Proving the ground-state spin of a linear trimer of e_g ions with nine electrons as Hund's coupling varies

The cluster has six orbitals and nine electrons, with model parameters in eV:
- ions A and C: orbitals z² and x²−y² at ε = 0, with x²−y² raised by 0.5; U = 2.5, J = 0.5
- ion B: orbitals z² and x²−y² at ε = −1, with x²−y² raised by 0.5; U = 2.5, J = 0.5
Each atom has Σ εᵢnᵢ + U Σ nᵢ↑nᵢ↓, plus Kanamori's (U − 5J/2)nᵢnⱼ − 2J Sᵢ·Sⱼ + J(c†ᵢ↑c†ᵢ↓cⱼ↓cⱼ↑ + h.c.) for each pair of its orbitals. The hopping −t Σσ (c†ᵢσ cⱼσ + h.c.) has t = 0.4 for A(z²)–B(z²) and B(z²)–C(z²); t = 0.2 for A(x²−y²)–B(x²−y²) and B(x²−y²)–C(x²−y²).

Let H(λ) be this Hamiltonian with J multiplied by λ. E(S) is the finite model's lowest energy with nine electrons and total spin S. Which spin is lowest at each point of 0.6 ≤ λ ≤ 1.2?

Lower bounds are rounded down (after a tiny safety margin that can shift even round values), intervals where the spin is proved are rounded inwards, and those that contain a crossing outwards. Percentages come from the printed intervals.

Values on a grid prove nothing in between, but each E is a minimum of functions linear in λ, and so is concave. It therefore lies above the chord through any two lower bounds, between their points, and below the straight line ⟨H(λ)⟩ of any one trial state, whose slope is that state's energy of the J terms per unit λ. The lower bounds below come from verified Cholesky factorizations (the numbers of multiplets are 70 for S = 1/2 and 20 for S = 3/2; 0.05 s in all), and the lines from the lowest state at each point, rounded upwards.

λ | E(1/2) ≥ | line above E(1/2) | E(3/2) ≥ | line above E(3/2)
0.6 | 16.3884 | 20.8931 − 7.5075λ | 16.4999 | 21.0001 − 7.4999λ
0.92 | 13.9852 | 20.8969 − 7.5126λ | 14.0030 | 21.5228 − 8.1735λ
1 | 13.3842 | 20.8984 − 7.5141λ | 13.3462 | 21.5922 − 8.2458λ
1.2 | 11.7268 | 21.8048 − 8.3982λ | 11.6791 | 21.7876 − 8.4236λ

The lines above E(1/2) from λ = 0.6 and 0.92 meet at λ ≈ 0.7451, at a height of 15.2993. The rival chord, under E(3/2), is at 15.3677 there and clears both ends too, so S = 1/2 on that whole interval. Between λ = 0.92 and 1, the chord under E(3/2) minus the line 20.8969 − 7.5126λ above E(1/2) goes from 0.017692 to −0.0381, which gives S = 1/2 from 0.92 up to 0.9453. Between λ = 1 and 0.92, the chord under E(1/2) minus the line 21.5922 − 8.2458λ above E(3/2) goes from 0.0378 to −0.020864, which gives S = 3/2 from 1 down to 0.949. The points were chosen one at a time, each near the middle of a long stretch that was still open. Using every interval's chords and the lines from its two ends, they decide this much:

point added | proved | share of the range left open
0.6 and 1.2 | S = 1/2 on (0.6, 0.811); S = 3/2 on (1.128, 1.2) | 53%
1 | S = 1/2 on (0.6, 0.897); S = 3/2 on (0.949, 1.2) | 8.7%
0.92 | S = 1/2 on (0.6, 0.9453); S = 3/2 on (0.9473, 1.2) | 0.33%

The doublet and the quartet cross somewhere in 0.9453 ≤ λ ≤ 0.9473. At λ = 0.92 their lines' slopes are −7.5126 and −8.1735, so raising λ favours the quartet.